Delsarte–Yudin bounds for 23 pure states on ℂP³ with the flat-topped repulsion exp(−(r/0.8)⁴)

N = 23 pure states of a system with 4 levels act as classical particles. Unit vectors x and y have the distance r = √(1 − |⟨x,y⟩|²). The energy E sums exp(−(r/0.8)⁴) over all 253 pairs, and E₀ is its minimum. Particles may coincide.

Bounds are rounded outwards (lower ones down, upper ones up). Gaps and the slack on the trial come from the printed bounds, and shares of the slack are rounded so that they add up.

Write exp(−(r/0.8)⁴) as f(t), with t = |⟨x,y⟩|². The zonal polynomials of ℂP³ are P₁ = (4t − 1)/3, P₂ = (15t² − 10t + 1)/6, P₃ = (56t³ − 63t² + 18t − 1)/10, P₄ = (210t⁴ − 336t³ + 168t² − 28t + 1)/15, P₅ = (792t⁵ − 1650t⁴ + 1200t³ − 360t² + 40t − 1)/21, … By the addition theorem, each structure factor S_k = 1 + (2/23) Σ_pairs P_k(t) is a sum of squares. For h = Σ c_k P_k,
E = 264.5 c₀ − 11.5 h(1) + Σ_pairs (f − h) + 11.5 Σ_(k≥1) c_k S_k,
so E₀ ≥ 264.5 c₀ − 11.5 h(1) if h ≤ f and c₁, c₂, … ≥ 0. Numerically f = 0.286 + 0.758 P₁ + 0.241 P₂ − 0.208 P₃ − 0.101 P₄ + 0.0127 P₅ + 0.0124 P₆ + … The negative P₃ term rules out h = f.

Linear programs find h, and interval arithmetic proves h ≤ f. The dual optimum (uncertified) gives a particle w partners at each contact point t, and its first negative S_k shows the least degree worth trying next.
degree | t (w) with w ≥ 0.01 | f(t) | lower bound | next S_k ≤ −0.002 (k ≤ 14) | seconds
1 | 0.216 (22) | 0.223 | 56.39 | S₂ = −0.69 | 0.04
2 | 0.2 (21.6), 1 (0.44) | 0.21, 1 | 57.008 | – | 0.03

The best of 300 descents puts the particles on 16 sites, to within r = 0.02: 7 sites holding 2 and 9 sites holding 1. Between sites t runs from 0.145 to 0.263. Its S_k start 0.012, 0.32, 2.7, 1.3, 1.5, 1.9. Its verified energy gives 57.008 ≤ E₀ ≤ 57.641. Random positions average 72.24, so the correlation energy (the amount that the upper bound saves) is 14.60. Relative to the correlation energy, the gap is 8.6% at degree 1 and 4.3% at 2.

A short certificate is exactly
h = 0.2589 + 0.656 P₁ + 0.085 P₂,
with h ≤ f proved on 8 subintervals. It has h(1) = 0.9999 against f(1) = 1, so E₀ ≥ 56.980. Its slack on the trial is 0.661. From unrounded values, the S_k supply 61.8% of that, including S₁ (13.9%) and S₂ (47.9%). The table shares out the rest, assigning the trial's pairs to the nearest local minimum of f − h.
t | P₁, P₂ | f | h | pairs | share of slack
0.2 | −0.067, −0.067 | 0.2096 | 0.2095 | 246 | 38.1%
1 | 1, 1 | 1.0000 | 0.9999 | 7 | 0.1%

The same h gives E₀ ≥ 0.12945N² − 0.49995N for every N.
N | lower | trial's sites × occupancy | upper
21 | 46.588 | 5×2 + 11×1 | 47.215
22 | 51.654 | 6×2 + 10×1 | 52.311
23 | 56.980 | 7×2 + 9×1 | 57.641
24 | 62.564 | 8×2 + 8×1 | 63.223
25 | 68.407 | 9×2 + 7×1 | 69.043

Must particles come close? If all pairs have r ≥ r₀, h ≤ f is only needed there, and degree 14 gives E ≥ 57.242 for r₀ = 0.2, E ≥ 57.538 for r₀ = 0.3 and E ≥ 57.947 for r₀ = 0.4. The last exceeds the upper bound, so every ground state has a pair with r < 0.4.